A particle in a wavy disc with the harmonics 3 and 6

A hard wall follows (0.8ρ cos t, ρ sin t), with ρ = 1 + 0.15 cos 3t + 0.05 cos 6t. Bound the lowest eigenvalue λ of the continuum −∇² inside.

Bounds, including those on the sums u and v, are rounded outwards (lower ones down, upper ones up). Percentages come from the printed bounds.

The area is 0.81π, so Faber–Krahn gives λ ≥ 7.139. In polar coordinates, these two sums solve −∇²ψ = k²ψ exactly, for k = 2.73 and 2.87:

u = J₀(2.73r) + 0.1 J₁(2.73r) cos θ − 0.29 J₂(2.73r) cos 2θ + 0.77 J₃(2.73r) cos 3θ + 0.38 J₄(2.73r) cos 4θ + 0.2 J₅(2.73r) cos 5θ + 5.7 J₆(2.73r) cos 6θ
v = J₀(2.87r) + 0.1 J₁(2.87r) cos θ − 0.27 J₂(2.87r) cos 2θ + 0.72 J₃(2.87r) cos 3θ + 0.28 J₄(2.87r) cos 4θ + 0.31 J₅(2.87r) cos 5θ + 2.4 J₆(2.87r) cos 6θ

Along the part of the wall that symmetry doesn't repeat, with each term rounded to three decimals and left out if that gives zero:

t | r, θ | u on the wall | v on the wall
0° | 0.960, 0.0° | −0.107 + 0.046 − 0.134 + 0.184 + 0.033 + 0.005 + 0.031 = 0.058 | −0.166 + 0.042 − 0.128 + 0.190 + 0.028 + 0.009 + 0.017 = −0.008
15° | 0.901, 18.5° | −0.029 + 0.048 − 0.102 + 0.091 + 0.007 − 0.008 = 0.007 | −0.091 + 0.045 − 0.099 + 0.095 + 0.006 − 0.004 = −0.048
30° | 0.812, 35.8° | 0.102 + 0.045 − 0.036 − 0.038 − 0.015 − 0.002 − 0.010 = 0.046 | 0.040 + 0.043 − 0.036 − 0.040 − 0.013 − 0.004 − 0.006 = −0.016
45° | 0.809, 51.3° | 0.105 + 0.035 + 0.025 − 0.114 − 0.017 − 0.001 + 0.007 = 0.040 | 0.043 + 0.033 + 0.025 − 0.119 − 0.015 − 0.001 + 0.004 = −0.030
60° | 0.859, 65.2° | 0.032 + 0.022 + 0.079 − 0.139 − 0.004 + 0.002 + 0.014 = 0.006 | −0.030 + 0.021 + 0.077 − 0.146 − 0.003 + 0.005 + 0.008 = −0.068
75° | 0.883, 77.9° | −0.003 + 0.011 + 0.114 − 0.091 + 0.016 + 0.003 − 0.006 = 0.044 | −0.065 + 0.010 + 0.111 − 0.095 + 0.014 + 0.006 − 0.003 = −0.022
90° | 0.950, 90.0° | −0.094 + 0.133 + 0.032 − 0.029 = 0.042 | −0.154 + 0.127 + 0.027 − 0.016 = −0.016
105° | 1.093, 102.1° | −0.254 − 0.007 + 0.129 + 0.139 + 0.033 − 0.007 − 0.019 = 0.014 | −0.303 − 0.006 + 0.120 + 0.142 + 0.028 − 0.014 − 0.010 = −0.043
120° | 1.145, 114.8° | −0.299 − 0.012 + 0.091 + 0.245 − 0.009 − 0.008 + 0.069 = 0.077 | −0.341 − 0.010 + 0.084 + 0.247 − 0.008 − 0.016 + 0.038 = −0.006
135° | 1.002, 128.7° | −0.157 − 0.027 + 0.030 + 0.180 − 0.034 + 0.001 + 0.024 = 0.017 | −0.215 − 0.024 + 0.029 + 0.185 − 0.029 + 0.003 + 0.013 = −0.038
150° | 0.812, 144.2° | 0.102 − 0.045 − 0.036 + 0.038 − 0.015 + 0.002 − 0.010 = 0.036 | 0.040 − 0.043 − 0.036 + 0.040 − 0.013 + 0.004 − 0.006 = −0.014
165° | 0.728, 161.5° | 0.230 − 0.055 − 0.081 − 0.055 + 0.003 − 0.002 = 0.040 | 0.172 − 0.054 − 0.080 − 0.059 + 0.003 − 0.001 = −0.019
180° | 0.720, 180.0° | 0.244 − 0.058 − 0.100 − 0.095 + 0.012 − 0.001 + 0.006 = 0.008 | 0.186 − 0.057 − 0.099 − 0.101 + 0.011 − 0.003 + 0.003 = −0.060

A fine grid with a bound on the second derivative proves u ≥ 0.0058 and v ≤ −0.0031 on the whole wall. As v(0) = 1, a nodal domain of v lies inside, so λ ≤ 2.87² = 8.2369. If u were negative somewhere inside, that nodal domain would have the level 2.73², and so by Faber–Krahn an area of at least 0.7759π. For r ≤ 0.2, |Jₘ(x)| ≤ (x/2)ᵐ/m! gives u ≥ J₀(0.546) − 0.041 > 0. The remaining area 0.77π is too small. So u is positive, and by Barta λ ≥ 2.73² = 7.4529. Linear programs for the coefficients, which must leave a margin for the gaps in the grid, give:

highest order | lower | upper | gap/upper | time
0 | 4.3 | 11.2 | 62% | 0.2 s
1 | 4.75 | 9.86 | 52% | 0.3 s
2 | 5.32 | 9.27 | 43% | 0.4 s
4 | 7.44 | 8.20 | 9.3% | 0.5 s
7 | 7.54 | 8.16 | 7.6% | 0.7 s
11 | 7.72 | 8.00 | 3.5% | 1.3 s
17 | 7.834 | 7.886 | 0.66% | 1.6 s

The best lower bound, 7.834, beats Faber–Krahn by 9.7%.